Charge transfer with four strictly correlated electrons on 9 sites of a square lattice

A finite lattice model has four electrons, at most two per site. The sites are A (3,0), B (0,1), C (1,1), D (2,1), E (3,1), F (0,2), G (1,2), H (1,3), J (2,3):

        A
  B C D E
  F G
    H J

The Coulomb pair energy 60/r is rounded to w = 60, 42, 30, 27, 21, 20, 19, 17 at squared distances r² = 1, 2, 4, 5, 8, 9, 10, 13. A pair on one site has w = 120. For 0 ≤ x ≤ 1 the mean occupations are ρ = A 0.2, B x, C 0.3, D 0.4, E 0.3, F 0.3, G 0.5, H 0.6, J 1.4 − x. A plan is a mixture of configurations (lists of occupied sites) with these means, and V(x) is the least mean repulsion of any plan.

The pair energies are
    A   B   C   D   E   F   G   H   J
A 120  19  27  42  60  17  21  17  19
B     120  60  30  20  60  42  27  21
C         120  60  30  42  60  30  27
D             120  60  27  42  27  30
E                 120  19  27  21  27
F                     120  60  42  27
G                         120  60  42
H                             120  60
J                                 120

Lower bounds. For a potential u on the sites, let c be the least of repulsion minus summed u over the 414 configurations. Averaging over a plan gives V(x) ≥ c + Σ u_i ρ_i(x), a line of slope u_B − u_J. Each u below is optimal at the stated x, and a configuration that attains c is in brackets.
1. At x = 0, u = (0, 25, 55, 43, 19, 49, 97, 84, 129) has c = 263 − 355 = −92 (AGJJ) and Σuρ = 333.6 − 104x, so V ≥ 241.6 − 104x.
2. At x = 1, u = (0, 86, 88, 43, 12, 82, 97, 70, 49) has c = 164 − 232 = −68 (ABGJ) and Σuρ = 230.9 + 37x, so V ≥ 162.9 + 37x.
3. Lines 1 and 2 cross at x ≈ 0.56, where u = (0, 30, 58, 43, 15, 48, 89, 77, 59) has c = 164 − 178 = −14 (ABGJ) and Σuρ = 226.8 − 29x, so V ≥ 212.8 − 29x.
4. Lines 1 and 3 cross at x ≈ 0.38, where u = (0, 28, 58, 43, 15, 48, 96, 82, 124) has c = 164 − 248 = −84 (ABGJ) and Σuρ = 324.3 − 96x, so V ≥ 240.3 − 96x.
5. Lines 2 and 3 cross at x ≈ 0.76, where u = (0, 74, 73, 43, 15, 77, 89, 77, 59) has c = 164 − 222 = −58 (ABGJ) and Σuρ = 240 + 15x, so V ≥ 182 + 15x.
6. Lines 1 and 4 cross at x ≈ 0.16, where u = (0, 25, 55, 43, 15, 45, 93, 79, 124) has c = 164 − 242 = −78 (ABGJ) and Σuρ = 319.2 − 99x, so V ≥ 241.2 − 99x.
7. Lines 3 and 4 cross at x ≈ 0.41, where u = (0, 27, 58, 43, 15, 48, 96, 81, 63) has c = 164 − 186 = −22 (ABGJ) and Σuρ = 238.3 − 36x, so V ≥ 216.3 − 36x.
8. Lines 2 and 5 cross at x ≈ 0.87, where u = (0, 74, 73, 43, 15, 70, 82, 70, 52) has c = 164 − 208 = −44 (ABGJ) and Σuρ = 220.4 + 22x, so V ≥ 176.4 + 22x.
9. Lines 1 and 6 cross at x = 0.08, where u = (0, 25, 55, 43, 18, 48, 96, 82, 127) has c = 263 − 350 = −87 (AGJJ) and Σuρ = 328.5 − 102x, so V ≥ 241.5 − 102x.

Upper bounds. At both ends, and wherever the highest line changes, a plan attains it:
x = 0: 0.2 AGJJ + 0.2 CEHJ + 0.2 DFHJ + 0.1 CFJJ + 0.1 DGHJ + 0.1 DGJJ + 0.1 EGHJ costs 0.2·263 + 0.2·195 + 0.2·213 + 0.1·270 + 0.1·261 + 0.1·306 + 0.1·237 = 241.6.
Lines 1 and 9, x = 0.1/2 = 0.05: 0.25 CEHJ + 0.2 AGJJ + 0.2 DFHJ + 0.15 DGHJ + 0.05 BGJJ + 0.05 CFJJ + 0.05 DGJJ + 0.05 EFGJ costs 0.25·195 + 0.2·263 + 0.2·213 + 0.15·261 + 0.05·288 + 0.05·270 + 0.05·306 + 0.05·202 = 236.4.
Lines 9 and 6, x = 0.3/3 = 0.1: 0.2 AGJJ + 0.2 CEHJ + 0.2 DFHJ + 0.2 DGHJ + 0.1 BEGJ + 0.1 CFJJ costs 0.2·263 + 0.2·195 + 0.2·213 + 0.2·261 + 0.1·179 + 0.1·270 = 231.3.
Lines 6 and 4, x = 0.9/3 = 0.3: 0.2 ABGJ + 0.2 CEHJ + 0.2 DFHJ + 0.2 DGHJ + 0.1 BEGJ + 0.1 CFJJ costs 0.2·164 + 0.2·195 + 0.2·213 + 0.2·261 + 0.1·179 + 0.1·270 = 211.5.
Lines 4 and 7, x = 24/60 = 0.4: 0.2 ABGJ + 0.2 CEHJ + 0.2 DFHJ + 0.1 BDGJ + 0.1 BEGJ + 0.1 CFHJ + 0.1 DGHJ costs 0.2·164 + 0.2·195 + 0.2·213 + 0.1·207 + 0.1·179 + 0.1·228 + 0.1·261 = 201.9.
Lines 7 and 3, x = 3.5/7 = 0.5: 0.2 ABGJ + 0.2 BDGJ + 0.2 CEHJ + 0.2 DFHJ + 0.1 BEGH + 0.1 CFHJ costs 0.2·164 + 0.2·207 + 0.2·195 + 0.2·213 + 0.1·197 + 0.1·228 = 198.3.
Lines 3 and 5, x = 30.8/44 = 0.7: 0.2 ABGJ + 0.2 BDGJ + 0.2 BDHJ + 0.2 CEFH + 0.1 BEGH + 0.1 CFHJ costs 0.2·164 + 0.2·207 + 0.2·195 + 0.2·184 + 0.1·197 + 0.1·228 = 192.5.
Lines 5 and 8, x = 5.6/7 = 0.8: 0.2 ABGJ + 0.2 BDGJ + 0.2 CEFH + 0.1 BCHJ + 0.1 BDFH + 0.1 BDHJ + 0.1 BEGH costs 0.2·164 + 0.2·207 + 0.2·184 + 0.1·225 + 0.1·213 + 0.1·195 + 0.1·197 = 194.
Lines 8 and 2, x = 13.5/15 = 0.9: 0.2 ABGJ + 0.2 BDFH + 0.2 BDGJ + 0.1 BCEH + 0.1 BCHJ + 0.1 BEGH + 0.1 CEFH costs 0.2·164 + 0.2·213 + 0.2·207 + 0.1·188 + 0.1·225 + 0.1·197 + 0.1·184 = 196.2.
x = 1: 0.3 BDFH + 0.2 ABGJ + 0.2 BCEH + 0.1 BCGJ + 0.1 BDGJ + 0.1 BEGH costs 0.3·213 + 0.2·164 + 0.2·188 + 0.1·252 + 0.1·207 + 0.1·197 = 199.9.
Mixing neighbouring plans attains it in between, so V is exact throughout. Its greatest sag below its end-to-end chord is 23.02, and relative to that the largest gap was 57% with 2 lines, 11% with 3 or 4, 2.7% with 5 or 6, 2.1% with 7 and 0.26% with 8.

At a kink two potentials are optimal, so their difference stops a combination of counts n from fluctuating:
x | slope | in every optimal plan
0.05 | −104 → −102 | 2n(HJ) + n(EFG) = 5
0.1 | −102 → −99 | n(ABCD) = 1
0.3 | −99 → −96 | n(ADEJ) = 2
0.4 | −96 → −36 | 61n(J) + n(BH) = 62
0.5 | −36 → −29 | 3n(B) − 4n(HJ) − 7n(G) = −8, and also n(GHJ) = 2
0.7 | −29 → 15 | 44n(B) + 29n(F) + 15n(C) = 44, and also n(BC) = 1
0.8 | 15 → 22 | n(FGHJ) = 2
0.9 | 22 → 37 | 5n(CG) + 4n(BF) − n(EJ) = 8, and also n(BCFG) = 2
For any bias b between −96 and −36, V(x) − bx is least at x = 0.4.